First stop band for sound in a laminate of two layers

Longitudinal waves cross an infinite laminate of period 1, obeying −(p u′)′ = λ w u with λ = (2πν)². Its layers have thicknesses d = 0.4 and 0.6, moduli p = 50 and 5, and densities w = 12 and 1.5. Bound the frequencies ν₁ and ν₂ at the edges of the first gap.

Bounds are rounded outwards (lower ones down, upper ones up). Percentages come from the printed numbers, and those after “at least” are rounded down.

The edges are the two lowest antiperiodic eigenvalues λⱼ = 1/xⱼ, and by Hadamard's theorem the period's transfer matrix has (2 + tr T)/4 = Π(1 − λxⱼ). A layer with r = d/p, m = wd and φ² = λrm multiplies (u, pu′) by [[cos φ, r sin φ/φ], [−λm sin φ/φ, cos φ]]. The running product T is a power series with exact rational coefficients, shown here cut short and rounded:

through layer | r | m | T₁₁ | T₁₂ | T₂₁ | T₂₂
1 | 0.008 | 4.8 | 1 − 0.0192λ + 6.1440×10⁻⁵λ² | 0.008 − 0.0000512λ | −4.8λ + 0.03072λ² | 1 − 0.0192λ + 6.1440×10⁻⁵λ²
2 | 0.12 | 0.9 | 1 − 0.6492λ + 0.015639λ² | 0.128 − 0.0049472λ | −5.7λ + 0.3234λ² | 1 − 0.0804λ + 0.0017599λ²

The full, unrounded product has
(2 + tr T)/4 ≈ 1 − 0.1824 λ + 0.004349640 λ² − 3.999811×10⁻⁵ λ³ + 1.965911×10⁻⁷ λ⁴ − 6.011325×10⁻¹⁰ λ⁵ + …

The xⱼ are the Green's operator's eigenvalues, all positive, and Newton's identities give its traces sₙ = Σ xⱼⁿ:
s₁ = Σr Σm/4 = 0.128×5.7/4 = 0.1824
s₂ ≈ 0.1824 s₁ − 0.004349640 × 2 ≈ 0.02457048
s₃ ≈ 0.1824 s₂ − 0.004349640 s₁ + 3.999811×10⁻⁵ × 3 ≈ 0.003808276
s₄ ≈ 0.1824 s₃ − 0.004349640 s₂ + 3.999811×10⁻⁵ s₁ − 1.965911×10⁻⁷ × 4 ≈ 0.0005942661
s₅ ≈ 0.1824 s₄ − 0.004349640 s₃ + 3.999811×10⁻⁵ s₂ − 1.965911×10⁻⁷ s₁ + 6.011325×10⁻¹⁰ × 5 ≈ 9.277943×10⁻⁵

Since x₁ ≤ s₁, ν₁ ≥ 0.372 (Lyapunov, Krein). The ratio sₙ/sₙ₋₁ bounds x₁ from below, being a weighted mean of the xⱼ. Likewise the roots of (s₃ − xs₂)(s₅ − xs₄) = (s₄ − xs₃)² are Ritz values, and bound x₁ and x₂ from below. From these s₂ to s₅, x² − 0.167678x + 0.00180297 ≈ 0, so x₁ ≥ 0.15613 and x₂ ≥ 0.0115. Each leaves less of s₅ for the other: x₁⁵ + x₂⁵ ≤ s₅, with x₂ ≤ x₁, gives x₁ ≤ 0.15614 and x₂ ≤ 0.0212. The exact traces confirm all four. Without rounding, in terms of ν = 1/(2π√x), and ending at other traces, against a true gap of about 0.9937 (uncertified, from the roots of 2 + tr T):

last trace | ν₁ | ν₂ | share of the gap proved
1 | ≥ 0.372 | ≥ 0.527 | none
2 | [0.401, 0.434] | ≥ 0.562 | 12.9%
3 | [0.4027, 0.4043] | ≥ 0.759 | 35.7%
4 | [0.402784, 0.402834] | [0.958, 1.912] | 55.9%
5 | [0.4027866, 0.4027876] | [1.16, 1.49] | 76.2%
6 | [0.4027867, 0.4027868] | [1.29, 1.42] | 89.3%
7 | [0.4027867, 0.4027868] | [1.359, 1.402] | 96.2%
8 | [0.4027867, 0.4027868] | [1.385, 1.398] | 98.8%
9 | [0.4027867, 0.4027868] | [1.3934, 1.3968] | 99.7%

Nine traces take 24 ms and forbid 0.4027868 < ν < 1.3934, a band 110% as wide as its central frequency. By their upper bounds, the two edges supply at least 85% and 7.1% of s₁, and 99% and 0.057% of s₃. The travel time is Σ√(rm) ≈ 0.1960 + 0.3286, so Bragg's condition gives ν ≈ 0.953, inside the gap.